Testing a bound from the variance for a hindered plane rotor

(a) A plane rotor has H = −d²/dθ² + V with V = −(1/4) cos 2θ, on 2π-periodic functions and in units of its rotational constant. E₀ is its lowest energy. The ground state has no node, so work among states even in θ. With c = cos θ ∈ [−1, 1], V = 1/4 − c²/2. The state ψ = 1 + c² has mean energy η and variance σ². Let C = η − σ²/4, which is Temple's formula with the free problem's first spacing among states even in c. Prove or refute the claim E₀ ≥ C.
(b) A plane rotor has H = −d²/dθ² + V with V = −9 cos 2θ, on 2π-periodic functions and in units of its rotational constant. With c = cos θ ∈ [−1, 1], V = 9 − 18c². Let C = η − σ. The rest is as in (a).

Bounds are rounded outwards (lower ones down, upper ones up), energy variances are rounded up, and in the proof C is rounded towards E₀. Gaps and percentages come from the rounded numbers as printed.

(a) For ψ = 1 + c², Hψ = −c⁴/2 + 15c²/4 − 7/4. Averaging over the normalized measure, ⟨cⁿ⁺²⟩/⟨cⁿ⟩ = (n + 1)/(n + 2) and odd moments vanish, so ⟨c²⟩ = 1/2, ⟨c⁴⟩ = 3/8, ⟨c⁶⟩ = 5/16 and ⟨c⁸⟩ = 35/128. Then
  ‖ψ‖² = ⟨c⁴ + 2c² + 1⟩ = 3/8 + 1 + 1 = 19/8
  (ψ, Hψ) = ⟨−c⁶/2 + 13c⁴/4 + 2c² − 7/4⟩ = −5/32 + 39/32 + 1 − 7/4 = 5/16
  ‖Hψ‖² = ⟨c⁸/4 − 15c⁶/4 + 253c⁴/16 − 105c²/8 + 49/16⟩ = 35/512 − 75/64 + 759/128 − 105/16 + 49/16 = 679/512
so η = (5/16)/(19/8) = 5/38 and σ² = (679/512)/(19/8) − (5/38)² < 0.542. Exactly, σ² = 12501/23104, so C = 5/38 − (12501/23104)/4 = −341/92416 > −0.0037. Temple's inequality would need a proof that the rest of the spectrum among states even in c lies above 5/38 + 4 = 157/38.

Take ψ = 1 + c²/5, so that ψ′ = −(2c/5) sin θ. Averaging over the normalized measure, ⟨cⁿ⁺²⟩/⟨cⁿ⟩ = (n + 1)/(n + 2) and odd moments vanish, so ⟨c²⟩ = 1/2, ⟨c⁴⟩ = 3/8 and ⟨c⁶⟩ = 5/16. Then
  norm = ⟨c⁴/25 + 2c²/5 + 1⟩ = 3/200 + 1/5 + 1 = 243/200
  kinetic = ⟨−4c⁴/25 + 4c²/25⟩ = −3/50 + 2/25 = 1/50
  potential = ⟨−c⁶/50 − 19c⁴/100 − 2c²/5 + 1/4⟩ = −1/160 − 57/800 − 1/5 + 1/4 = −11/400
and E₀ ≤ (1/50 − 11/400)/(243/200) = −1/162 < −0.0061. That is less than C, so the claim is false.

A valid lower bound. For real W(θ), integrating ‖ψ′ + Wψ‖² by parts gives H = A†A + U, with A = d/dθ + W and U = V + W′ − W². As A†A ≥ 0, E₀ ≥ inf U, and a number lies under U if the difference can be written with no negative term. With W = ac sin θ, U = a²c⁴ + (−a² + 2a − 1/2)c² + 1/4 − a, and inf U is largest near a = 0.246. For W = (c/4) sin θ,
  W′ = c²/2 − 1/4 and W² = c²/16 − c⁴/16
  U = c⁴/16 − c²/16
  U + 1/64 = c⁴/16 − c²/16 + 1/64 = (1/16)(c² − 1/2)² ≥ 0
so E₀ ≥ −1/64 > −0.0157.

So −0.0157 ≤ E₀ ≤ −0.0061, a gap of 4.0% of the zero-point energy (0.242). Numerically (uncertified) E₀ ≈ −0.00780. On the same scale the lower bound misses it by 3.3%, and the upper by 0.70%. C ≈ −0.00369 lies above the numerical E₀ by 1.7% of that scale. The next level among states even in c is near 4.01, against η ≈ 0.132.

(b) For ψ = 1 + c², (H + 3)ψ = −18c⁴ − 2c² + 10. Averaging over the normalized measure, ⟨cⁿ⁺²⟩/⟨cⁿ⟩ = (n + 1)/(n + 2) and odd moments vanish, so ⟨c²⟩ = 1/2, ⟨c⁴⟩ = 3/8, ⟨c⁶⟩ = 5/16 and ⟨c⁸⟩ = 35/128. Then
  ‖ψ‖² = ⟨c⁴ + 2c² + 1⟩ = 3/8 + 1 + 1 = 19/8
  (ψ, (H + 3)ψ) = ⟨−18c⁶ − 20c⁴ + 8c² + 10⟩ = −45/8 − 15/2 + 4 + 10 = 7/8
  ‖(H + 3)ψ‖² = ⟨324c⁸ + 72c⁶ − 356c⁴ − 40c² + 100⟩ = 2835/32 + 45/2 − 267/2 − 20 + 100 = 1843/32
so η = −3 + (7/8)/(19/8) = −50/19 and σ² = (1843/32)/(19/8) − (7/19)² < 24.2. Exactly, σ² = 34821/1444, so C = −50/19 − √(34821/1444) < −7.542. Some point of the spectrum lies within σ of η, but it need not be the lowest.

With W = ac sin θ, U = a²c⁴ + (−a² + 2a − 18)c² + 9 − a, and inf U is largest near a = 3.71. For W = 4c sin θ,
  W′ = 8c² − 4 and W² = 16c² − 16c⁴
  U = 16c⁴ − 26c² + 5
  U + 89/16 = 16c⁴ − 26c² + 169/16 = 16(c² − 13/16)² ≥ 0
so E₀ ≥ −89/16 > −5.563. That exceeds C, so the claim is true here.

Upper bound. The mean energy of any trial state is at least E₀. Take ψ = 1 + 58c², so that ψ′ = −116c sin θ. Averaging over the normalized measure, ⟨cⁿ⁺²⟩/⟨cⁿ⟩ = (n + 1)/(n + 2) and odd moments vanish, so ⟨c²⟩ = 1/2, ⟨c⁴⟩ = 3/8 and ⟨c⁶⟩ = 5/16. Then
  norm = ⟨3364c⁴ + 116c² + 1⟩ = 2523/2 + 58 + 1 = 2641/2
  kinetic = ⟨−13456c⁴ + 13456c²⟩ = −5046 + 6728 = 1682
  potential = ⟨−60552c⁶ + 28188c⁴ + 1026c² + 9⟩ = −37845/2 + 21141/2 + 513 + 9 = −7830
and E₀ ≤ (1682 − 7830)/(2641/2) = −12296/2641 < −4.655.

A more flexible state does better. Take ψ = 1 + 3c² + 16c⁴, so that ψ′ = (−64c³ − 6c) sin θ. With ⟨c⁸⟩ = 35/128 and ⟨c¹⁰⟩ = 63/256 as well,
  norm = ⟨256c⁸ + 96c⁶ + 41c⁴ + 6c² + 1⟩ = 70 + 30 + 123/8 + 3 + 1 = 955/8
  kinetic = ⟨−4096c⁸ + 3328c⁶ + 732c⁴ + 36c²⟩ = −1120 + 1040 + 549/2 + 18 = 425/2
  potential = ⟨−4608c¹⁰ + 576c⁸ + 126c⁶ + 261c⁴ + 36c² + 9⟩ = −1134 + 315/2 + 315/8 + 783/8 + 18 + 9 = −3249/4
and E₀ ≤ (425/2 − 3249/4)/(955/8) = −4798/955 < −5.024.

So −5.563 ≤ E₀ ≤ −5.024, a gap of 14% of the zero-point energy (3.97). Numerically (uncertified) E₀ ≈ −5.0330. On the same scale the lower bound misses it by 13%, and the upper bounds −4.655 and −5.024 by 9.5% and 0.23%. C ≈ −7.5422 lies below the numerical E₀ by 63% of that scale. The next level among states even in c is near 7.16, against η ≈ −2.63.